Three electrons in a triple well, in one dimension

Three electrons (ħ = m = 1) move in the continuum on the whole line, in the potential v(x) = −6 exp(−(x + 2.5)²/0.5625) − 5 exp(−x²/0.5625) − 5 exp(−(x − 2.5)²/0.5625). They have the softened Coulomb repulsion w(r) = 1/√(r² + 0.25). E is the lowest doublet, and E′ the lowest quartet.

Bounds, including those on v, orbital energies and Onsager's cost, are rounded outwards (lower ones down, upper ones up). Gaps and the percentage recovered come from the printed numbers.

Cutting the line at ±6 with Neumann conditions can only lower E, and v ≥ −0.001 outside. With one, two or three electrons out there, their repulsion dropped and the rest bounded as below, the energy is at least −7.072 − 0.001 = −7.073, −4.032 − 2 × 0.001 = −4.034 or −3 × 0.001 = −0.003. So a lower bound for |x| < 6 holds on the whole line, up to −7.073.

Inside the cuts, orbitals 1 to 4 have energies of at least −4.032, −3.279, −3.191, −1.045. Dropping w gives E ≥ −2 × 4.032 − 3.279 = −11.343.

Onsager: w is positive definite, so the three electrons with countercharges 1.3, 0.6 and 0.7 at −2.5, 0 and 2.5 have energy ≥ 0, self-terms included. In place of their repulsion, v gains 1.3w(|x + 2.5|) + 0.6w(|x|) + 0.7w(|x − 2.5|), at a cost of ½(3 + 1.3² + 0.6² + 0.7²)w(0) + 1.2w(2.5) + 0.91w(5) ≤ 6.192. The new levels inside the cuts give E ≥ −2 × 1.598 − 1.509 − 6.192 = −10.897, recovering 24% of w's effect (about 1.84).

A preliminary trial state gives E ≤ −9.5. Bazley's inequality w ≥ P[P(w + c)⁻¹P]⁻¹P − c holds for any projection P and shift c > 0. If P keeps the orbital products with energy under the cutoff −9.5 + 3c, all others stay at or above −9.5, and a finite matrix gives the bound. Projected singly, the pairs in the orbitals (1,1,2), even or odd under exchange, would trade means for harmonic means:
pair | number | ⟨w⟩ | 1/⟨1/(w + 0.3)⟩ − 0.3
(1,1) even | 1 | 1.528 | 1.423
(1,2) odd | 1.5 | 0.317 − 0.003 ≈ 0.314 | 0.290
(1,2) even | 0.5 | 0.317 + 0.003 ≈ 0.320 | 0.292
First order is about −11.343 + 1.528 + 1.5 × 0.314 + 0.5 × 0.320 ≈ −9.184. The cutoff −8.6 keeps ten doublets and gives −9.536. The best trial state's main configurations in the first eight orbitals have these uncertified weights.
orbitals | energy | in that matrix's lowest state | in the best trial state
(1,2,3) | −4.032 − 3.279 − 3.191 = −10.502 | 0.4165 | 0.4832
(1,2,2) | −4.032 − 2 × 3.279 = −10.590 | 0.1168 | 0.1580
(1,1,2) | −2 × 4.032 − 3.279 = −11.343 | 0.2151 | 0.1345
(1,3,3) | −4.032 − 2 × 3.191 = −10.414 | 0.0842 | 0.1116
(1,1,3) | −2 × 4.032 − 3.191 = −11.255 | 0.1661 | 0.1085
(2,2,3) | −2 × 3.279 − 3.191 = −9.749 | 0.0007 | 0.0008
(2,3,3) | −3.279 − 2 × 3.191 = −9.661 | 0.0006 | 0.0006
all others | – | under 0.0005 | 0.0028

Rayleigh–Ritz with walls at ±6 gives upper bounds, and gaps are relative to w's effect, 1.84.
c | cutoff | Neumann states | lower | upper | gap
0.3 | −8.6 | 10 | −9.536 | −9.493 | 2.3%
0.7 | −7.4 | 27 | −9.518 | −9.499 | 1.0%
1.5 | −5 | 85 | −9.5076 | −9.5019 | 0.31%
3 | −0.5 | 382 | −9.5042 | −9.5030 | 0.065%
5 | 5.5 | 1123 | −9.50359 | −9.50330 | 0.016%
With fewer states, Neumann cuts at ±3 give −11.212 inside but only −12.388 outside, and walls there give −7.620. Neumann cuts at ±4 give −9.531 inside and −7.202 outside, and walls there give −9.477. Altogether −9.50359 ≤ E ≤ −9.50330.

The same method encloses the other state.
state | bound without w (inside the cuts) | main orbitals and weight | lower | upper | minus E
lowest quartet | −10.502 | (1,2,3), over 99% | −9.4723644 | −9.4723581 | [0.0309356, 0.0312319]

Other repulsions give:
w | E | E′ − E
0.1/√(r² + 0.25) | [−11.13172, −11.13157] | [0.73368, 0.73384]
0.25/√(r² + 0.25) | [−10.83139, −10.83065] | [0.58778, 0.58853]
0.5/√(r² + 0.25) | [−10.3489, −10.3464] | [0.36120, 0.36371]
1.5/√(r² + 0.25) | [−8.97128, −8.97118] | [0.00850, 0.00863]